Width of the third band of the optical superlattice 2 cos 2x − 4 cos 4x + 4 cos 6x − 3 cos 8x

An atom on the infinite line has H = −d²/dx² + V with V = 2 cos 2x − 4 cos 4x + 4 cos 6x − 3 cos 8x, of period π, in recoil units. Bound the width of band 3, counting the lowest as 1.

Bounds are rounded outwards (lower ones down, upper ones up). Percentages, and bounds on the width for this V, come from the printed numbers.

V is even, so by Floquet theory gap n lies between the levels aₙ and bₙ that grow out of cos nx and sin nx. Band 3 runs from max(a₂, b₂) to min(a₃, b₃), and bounding all four as below shows that these are b₂ and b₃. Adding the amplitudes gives V ≥ v = −13.

b₂ is the lowest level among sin 2x, sin 4x, sin 6x, …, where
V sin 2x = 2 sin 2x − sin 4x − 0.5 sin 6x + 2 sin 8x − 1.5 sin 10x
V sin 4x = −sin 2x + 1.5 sin 4x + sin 6x − 2 sin 8x + 2 sin 10x − 1.5 sin 12x
V sin 6x = −0.5 sin 2x + sin 4x + sin 8x − 2 sin 10x + 2 sin 12x − 1.5 sin 14x
Twice the mean of f(H − E)g, for f and g up to sin 6x, is the matrix

  [6 − E, −1, −0.5]
  [−1, 17.5 − E, 1]
  [−0.5, 1, 36 − E]

At E = 5.91 its pivots in Gaussian elimination (exact in sign) are 0.0900, 0.479 and −16.0. As one is negative, min–max gives b₂ < 5.91. On the omitted waves H − E ≥ q² + v − E, where q ≥ 8 is the wave number. So the Schur complement is at least the matrix minus Σ uuᵀ/(q² + v − E), with u each wave's column of couplings. For the lower bound take E = 5.8:

omitted | u | denominator
sin 8x | (2, −2, 1) | 64 − 13 − 5.8 = 45.2
sin 10x | (−1.5, 2, −2) | 100 − 13 − 5.8 = 81.2
sin 12x | (0, −1.5, 2) | 144 − 13 − 5.8 = 125.2
sin 14x | (0, 0, −1.5) | 196 − 13 − 5.8 = 177.2

The entries that change are
(1, 1): 0.2 − 4/45.2 − 2.25/81.2 ≈ 0.0838
(1, 2): −1 + 4/45.2 + 3/81.2 ≈ −0.8746
(1, 3): −0.5 − 2/45.2 − 3/81.2 ≈ −0.5812
(2, 2): 11.7 − 4/45.2 − 4/81.2 − 2.25/125.2 ≈ 11.5443
(2, 3): 1 + 2/45.2 + 4/81.2 + 3/125.2 ≈ 1.1175
(3, 3): 30.2 − 1/45.2 − 4/81.2 − 4/125.2 − 2.25/177.2 ≈ 30.0840

The pivots become 0.0838, 2.42 and 15.9. As none is negative, b₂ ≥ 5.8.

b₃ is the second level among sin x, sin 3x, sin 5x, …, where
V sin x = −sin x + 3 sin 3x − 4 sin 5x + 3.5 sin 7x − 1.5 sin 9x
V sin 3x = 3 sin x − 2 sin 3x + 2.5 sin 5x − 2 sin 7x + 2 sin 9x − 1.5 sin 11x
V sin 5x = −4 sin x + 2.5 sin 3x + sin 7x − 2 sin 9x + 2 sin 11x − 1.5 sin 13x
Up to sin 5x the matrix is

  [−E, 3, −4]
  [3, 7 − E, 2.5]
  [−4, 2.5, 25 − E]

At E = 8.07 its pivots are −8.07, 0.0452 and −3.77. As two are negative, b₃ < 8.07. For the lower bound take E = 7.99:

omitted | u | denominator
sin 7x | (3.5, −2, 1) | 49 − 13 − 7.99 = 28.01
sin 9x | (−1.5, 2, −2) | 81 − 13 − 7.99 = 60.01
sin 11x | (0, −1.5, 2) | 121 − 13 − 7.99 = 100.01
sin 13x | (0, 0, −1.5) | 169 − 13 − 7.99 = 148.01

The entries that change are
(1, 1): −7.99 − 12.25/28.01 − 2.25/60.01 ≈ −8.46484
(1, 2): 3 + 7/28.01 + 3/60.01 ≈ 3.29990
(1, 3): −4 − 3.5/28.01 − 3/60.01 ≈ −4.17495
(2, 2): −0.99 − 4/28.01 − 4/60.01 − 2.25/100.01 ≈ −1.22196
(2, 3): 2.5 + 2/28.01 + 4/60.01 + 3/100.01 ≈ 2.66806
(3, 3): 17.01 − 1/28.01 − 4/60.01 − 4/100.01 − 2.25/148.01 ≈ 16.85245

The pivots become −8.46, 0.0645 and 2.12. As only one is negative, b₃ ≥ 7.99.

So 2.08 ≤ b₃ − b₂ ≤ 2.27. With other numbers of waves in each sector:

waves | b₂ | b₃ | uncertainty/width | time
2 | [5.80, 5.92] | [7.92, 8.11] | 14% | 2 ms
3 | [5.809, 5.909] | [7.996, 8.063] | 7.7% | 2 ms
4 | [5.825, 5.850] | [7.998, 8.054] | 3.7% | 2 ms
5 | [5.82855, 5.82867] | [8.003, 8.027] | 1.1% | 2 ms
6 | [5.82855, 5.82867] | [8.00576, 8.00599] | 0.016% | 3 ms
7 | [5.828561, 5.828590] | [8.005776, 8.005830] | 0.0038% | 4 ms
8 | [5.8285629, 5.8285649] | [8.005778, 8.005793] | 0.00078% | 3 ms

The width therefore lies in [2.1772131, 2.1772301], about 44% of the free value 9 − 4. Against b₃ ≈ 8.00578 (from a more precise calculation), the upper bound from three waves, 8.06224, is 0.05646 too high and the lower one, 7.99612, is 0.00966 too low. Using the smallest denominator throughout would leave it 0.10144 too low. Aronszajn's projection of V − v on the same waves leaves it 0.00472 too low.

A band's Wannier function is centred on x = 0 if its two edges have the same parity, and on π/2 otherwise (Kohn, Zak). Certified with up to 24 waves, and rounded outwards:

band | bottom | top | centre
1 | a₀ ≥ −2.396 | b₁ ≤ −2.320 | π/2
2 | a₁ ≥ 1.867 | a₂ ≤ 2.534 | 0
3 | b₂ ≥ 5.828 | b₃ ≤ 8.006 | 0
4 | a₃ ≥ 10.897 | a₄ ≤ 15.493 | 0
5 | b₄ ≥ 17.336 | a₅ ≤ 24.825 | π/2

Changing one amplitude:

amplitude of cos 8x | width of band 3
3 | [2.34, 2.35]
0 | [2.29, 2.30]
−1.5 | [2.24, 2.25]
−3 | [2.17, 2.18]
−6 | [1.99, 2.00]
−9 | [1.78, 1.79]